An electron in a layer with image forces, an electric field and a Robin wall: Temple and Lehmann bounds

In effective atomic units, H = −½ d²/dz² − 0.25/z + 0.25z acts in the 1D continuum region 0 < z < 3, with ψ = 0 at z = 0 and ∂ψ/∂z = 0.25ψ at z = 3. The 1/z term is the attraction to an image charge. The electric force is 0.25, towards the left wall. Enclose E, the lowest level.

Bounds, including intermediate ones, are rounded outwards (lower ones down, upper ones up). Gaps and percentages come from the printed numbers.

If E < ρ ≤ E₂, the second level, then (H − E)(H − ρ) ≥ 0. That gives Temple's E ≥ ⟨H⟩ − variance/(ρ − ⟨H⟩) whenever ⟨H⟩ < ρ. A polynomial with one node whose local energy Hψ/ψ is proved to exceed 1.304 shows that E₂ does too. Rounding down, take ρ = 1.3.

Put z = 3x and write ψ = f(x). On 0 < x < 1,
  Hf = [−2x f″ − (3 − 27x²)f]/(36x).
The measure is dx, and f needs f(0) = 0 and f′(1) = (3/4)f(1). The first three basis functions are
  f₁ = 5x − x²,  Hf₁ = −11/36 + (1/12)x + (15/4)x² − (3/4)x³
  f₂ = 9x² − 5x³,  Hf₂ = −1 + (11/12)x + (5/12)x² + (27/4)x³ − (15/4)x⁴
  f₃ = 13x³ − 9x⁴,  Hf₃ = −(13/3)x + (59/12)x² + (3/4)x³ + (39/4)x⁴ − (27/4)x⁵
i, j | ⟨fᵢ, fⱼ⟩ | ⟨fᵢ, Hfⱼ⟩ | ⟨Hfᵢ, Hfⱼ⟩
1, 1 | 181/30 | 299/108 | 68381/45360
1, 2 | 317/60 | 1313/504 | 597833/362880
2, 2 | 167/35 | 5291/2016 | 17279/8640
1, 3 | 97/21 | 24223/10080 | 42973/25920
2, 3 | 239/56 | 1817/720 | 249229/120960
3, 3 | 109/28 | 3191/1260 | 788111/332640

Alone, f₁ has ⟨H⟩ = 1495/3258 ≈ 0.45887 and variance 0.03930. Subtracting 0.03930/0.8411 ≈ 0.04672 gives E ≥ 0.4121.
The 2×2 secular equation 1332072ε² − 2311218ε + 730249 = 0 has roots 0.41543 and 1.3197 (rounded up), so E ≤ 0.41543. Lehmann's vector, which maximizes the Temple bound, is near
  f = 3f₁ − f₂ = 15x − 12x² + 5x³,
  Hf = 1/12 − (2/3)x + (65/6)x² − 9x³ + (15/4)x⁴,
with ⟨H⟩ = 120055/275904 ≈ 0.4351 and variance 0.01827. Subtracting 0.01827/0.8649 ≈ 0.0211 gives E ≥ 0.4140.
The 3×3 secular equation ε³ − 5.43334ε² + 6.95732ε − 2.02304 ≈ 0 has roots 0.41502, 1.3171 and 3.7014 (rounded up), so E ≤ 0.41502. Lehmann's vector is near
  f = 15f₁ − 5f₂ − 2f₃ = 75x − 60x² − x³ + 18x⁴,
  Hf = 5/12 + (16/3)x + (133/3)x² − (93/2)x³ − (3/4)x⁴ + (27/2)x⁵,
with ⟨H⟩ ≈ 0.421542 and variance 0.005898. Subtracting 0.005898/0.8785 ≈ 0.006714 gives E ≥ 0.41482.

More polynomials close the gap, which is given relative to Δ = E₂ − E ≈ 0.890:
functions | Ritz upper | Temple with Ritz's vector | Lehmann lower | gap/Δ | seconds
1 | 0.459 | 0.412 | 0.412 | 0.053 | 0.002
2 | 0.4155 | 0.4094 | 0.4140 | 0.0017 | 0.003
3 | 0.41502 | 0.41336 | 0.41483 | 2.1e-4 | 0.004
4 | 0.414928 | 0.414760 | 0.414838 | 1.0e-4 | 0.005
6 | 0.41491987 | 0.41491954 | 0.41491971 | 1.8e-7 | 0.009
8 | 0.414919862791 | 0.414919862734 | 0.414919862769 | 2.5e-11 | 0.01

At ρ = 1.3, raising the lower bound from 0.41483 to 0.414919862769 closes 47% of the 3-function gap.

The lowest level of H + gz is concave in g, with slope ⟨z⟩. Local-energy bounds put it above 0.43392 at g = 0.01, above 0.39580 at g = −0.01 and below 0.41492 at g = 0. The two chords give 1.900 ≤ ⟨z⟩ ≤ 1.912.